Bounds on the magnetization curve of the mixed-spin (1, 1/2) Heisenberg antiferromagnet on a bond-depleted simple cubic lattice, J = (1, 3/4, 1, 1/4)

Spins 1 (A sites) and 1/2 (B sites) sit on an infinite simple cubic lattice with 2/9 of its bonds removed. Its 3D cell has three sites (A1, A2, B), and A1(1,0,0) is A1 shifted by (1,0,0) cells. Each cell's seven bonds form four symmetry classes:
class 1, J₁ = 1: A1–A1(1,0,0), A2–A2(1,0,0) (making chains)
class 2, J₂ = 3/4: A1–B(0,1,0), A2–B (making three-site paths)
class 3, J₃ = 1: A1–A2(0,0,1) (making dimers)
class 4, J₄ = 1/4: A1–B, A2–B(0,1,0) (making three-site paths)
H = Σ J Sᵢ·Sⱼ − h Σ Sᶻᵢ counts each bond once, with ħ = 1. Bound the ground-state energy per site e at every h ≥ 0, and the field h* at which all spins become polarized.

Decimal bounds and ranges are rounded outwards (lower ends down, upper ends up). Gaps and the trial energy's size come from the rounded bounds.

Let c₁, c₂, c₃, c₄ be the mean of ⟨S·S⟩ over each class, and m that of ⟨Sᶻ⟩, which by site letter is m = (2/3)m(A) + (1/3)m(B). Then e = (2/3)c₁ + (1/2)c₂ + (1/3)c₃ + (1/6)c₄ − hm. A piece with total spin T has Tᶻ ≤ T, so any rising line under its levels, plotted against T, is an operator inequality in Tᶻ. Averaged over the piece's symmetry copies, it holds for these means in any state. S₁, S₂, … are a piece's spins as listed, and a sum of spins shares its letter with its quantum number.

The bond A1–A1(1,0,0) has levels −2, −1, 1 at T = 0, 1, 2, so c₁ ≥ max[−2, 2m(A) − 2, 4m(A) − 3].
The bond B(0,1,0)–A1 has levels −1, 1/2 at T = 1/2, 3/2, so c₂ ≥ max[−1, (3/2)m(A) + (3/2)m(B) − 7/4].
The bond A1–A2(0,0,1) likewise gives c₃ ≥ max[−2, 2m(A) − 2, 4m(A) − 3].
The bond B–A1 likewise gives c₄ ≥ max[−1, (3/2)m(A) + (3/2)m(B) − 7/4].
(a) On the four-arm star {A1, B(0,1,0), A1(1,0,0), A1(−1,0,0), A2(0,0,1)}, K = S₂+S₃+S₄+S₅ and T = S₁+K give S₁·K = (1/2)T(T+1) − (1/2)K(K+1) − 1. Its lowest level for each T is −5/2, −7/2, −9/2, −1, 7/2 at T = 1/2, 3/2, 5/2, 7/2, 9/2, and Tᶻ averages to 4m(A) + m(B). So
  2c₁ + c₂ + c₃ ≥ max[−9/2, 14m(A) + (7/2)m(B) − 53/4, 18m(A) + (9/2)m(B) − 67/4].
(b) On the two-arm star {A1, B(0,1,0), A1(1,0,0)}, K = S₂+S₃ and T = S₁+K give S₁·K = (1/2)T(T+1) − (1/2)K(K+1) − 1. Its lowest level for each T is −5/2, −1, 3/2 at T = 1/2, 3/2, 5/2, and Tᶻ averages to 2m(A) + m(B). So
  c₁ + c₂ ≥ max[−5/2, 3m(A) + (3/2)m(B) − 13/4, 5m(A) + (5/2)m(B) − 19/4].
(c) On the square {A1, A2(1,0,1), A1(1,0,0), A2(0,0,1)} (opposite corners first), K = S₁+S₂, L = S₃+S₄ and T = K+L give K·L = (1/2)T(T+1) − (1/2)L(L+1) − (1/2)K(K+1). Its lowest level for each T is −6, −5, −3, 0, 4 at T = 0, 1, 2, 3, 4, and Tᶻ averages to 4m(A). So
  2c₁ + 2c₃ ≥ max[−6, 4m(A) − 6, 8m(A) − 7, 12m(A) − 9, 16m(A) − 12].
(d) On the three-arm star {A1, B, B(0,1,0), A1(1,0,0)}, K = S₂+S₃+S₄ and T = S₁+K give S₁·K = (1/2)T(T+1) − (1/2)K(K+1) − 1. Its lowest level for each T is −2, −3, −1, 2 at T = 0, 1, 2, 3, and Tᶻ averages to 2m(A) + 2m(B). So
  c₁ + c₂ + c₄ ≥ max[−3, 4m(A) + 4m(B) − 5, 6m(A) + 6m(B) − 7].

Minimizing e under these, with c₁ ≤ 1, c₂ ≤ 1/2, c₃ ≤ 1, c₄ ≤ 1/2, |m(A)| ≤ 1 and |m(B)| ≤ 1/2, gives a broken line:
h | optimal c₁, c₂, c₃, c₄ | optimal m(A), m(B) | e ≥
0 to 2 | −1, −1, −3/2, −1 | 1/4, 1/4 | −11/6 − (1/4)h
2 to 97/32 | −12/11, −1, −29/22, −10/11 | 3/11, 5/22 | −20/11 − (17/66)h
97/32 to 7/2 | −9/8, −7/8, −11/8, −2/3 | 1/4, 1/3 | −253/144 − (5/18)h
7/2 to 33/8 | −9/8, −5/8, −11/8, −1/4 | 1/4, 1/2 | −25/16 − (1/3)h
33/8 to 49/8 | −3/4, −1/4, −3/4, 0 | 1/2, 1/2 | −7/8 − (1/2)h
49/8 to 13/2 | −1/6, 0, −1/3, 1/6 | 2/3, 1/2 | −7/36 − (11/18)h
13/2 to 7 | 0, 1/4, 0, 1/4 | 3/4, 1/2 | 1/6 − (2/3)h
above 7 | 1, 1/2, 1, 1/2 | 1, 1/2 | 4/3 − (5/6)h
As e is concave in h, and its slope is at least −5/6, only the corners need proof, each by a positive combination of the inequalities. For example:
  h = 0: e = (1/6)c₂ + (1/6)c₄ + (1/3)(2c₁ + c₂ + c₃) ≥ −1/6 − 1/6 − 3/2 = −11/6
  h = 33/8: e = (5/24)(−m(B)) + (1/12)(2c₂ − 3m(A) − 3m(B)) + (1/12)(2c₁ + 2c₂ − 6m(A) − 3m(B)) + (1/3)(c₁ + c₃ − 4m(A)) + (1/6)(c₁ + c₂ + c₄ − 4m(A) − 4m(B)) ≥ −5/48 − 7/24 − 13/24 − 7/6 − 5/6 = −47/16
  h = 7: e = (1/2)(−m(B)) + (1/6)(c₁ − 4m(A)) + (1/3)(c₃ − 4m(A)) + (1/6)(2c₁ + 2c₂ − 10m(A) − 5m(B)) + (1/6)(c₁ + c₂ + c₄ − 6m(A) − 6m(B)) ≥ −1/4 − 1/2 − 1 − 19/12 − 7/6 = −9/2

Trial states give upper bounds. In the cone state the spins have azimuth 0° at A1, 0° at A2, 180° at B, advancing by 180°, 0° and 180° per cell along the axes, and one polar angle θ. So e ≤ −(4/3) sin²θ + (4/3) cos²θ − (5/6)h cos θ, which is least at cos θ = (5/32)h, up to 1.
State 1 has all spins up: c₁ = 1, c₂ = 1/2, c₃ = 1, c₄ = 1/2 and m = 5/6, so e ≤ 4/3 − (5/6)h.

The pieces are added one at a time below. Gaps are relative to 1.333, the size of the trial energy at h = 0. The last column is what the inequalities allow once e is at most the trial energy, before that is rounded.
h | e ≥ from bonds | with (a) | with (b) | with (c) | with (d) | e ≤ | gap | m over its saturated value
0 | −2.667 | −1.834 | −1.834 | −1.834 | −1.834 | −1.333 (cone) | 38% | ≤ 0.47
1 | −2.834 | −2.139 | −2.100 | −2.091 | −2.084 | −1.398 (cone) | 51% | ≤ 0.60
2 | −3.000 | −2.445 | −2.367 | −2.349 | −2.334 | −1.593 (cone) | 56% | ≤ 0.69
3 | −3.167 | −2.834 | −2.703 | −2.634 | −2.591 | −1.919 (cone) | 50% | 0.03 to 0.78
4 | −3.334 | −3.223 | −3.060 | −2.959 | −2.896 | −2.375 (cone) | 39% | 0.16 to 0.85
5 | −3.667 | −3.667 | −3.542 | −3.417 | −3.375 | −2.960 (cone) | 31% | 0.27 to 0.93
6 | −4.167 | −4.167 | −4.042 | −3.917 | −3.875 | −3.677 (cone) | 15% | 0.47 to 0.99

Above h = 7 the lower bound equals the polarized state's energy, so h* ≤ 7. The cone is lower than that state up to h = 32/5. Small tilts εu, with u = 2, 2, −1 on A1, A2, B and reversed with each step along the first or third axis, do better. As Σ(uᵢ − uⱼ)² is 32, 18, 16 and 18 by class, they change a cell's energy by ε²/2 times hΣSᵢuᵢ² − ΣJSᵢSⱼ(uᵢ − uⱼ)² = (17/2)h − 57, which is negative for h < 114/17. So 6.705 ≤ h* ≤ 7.000.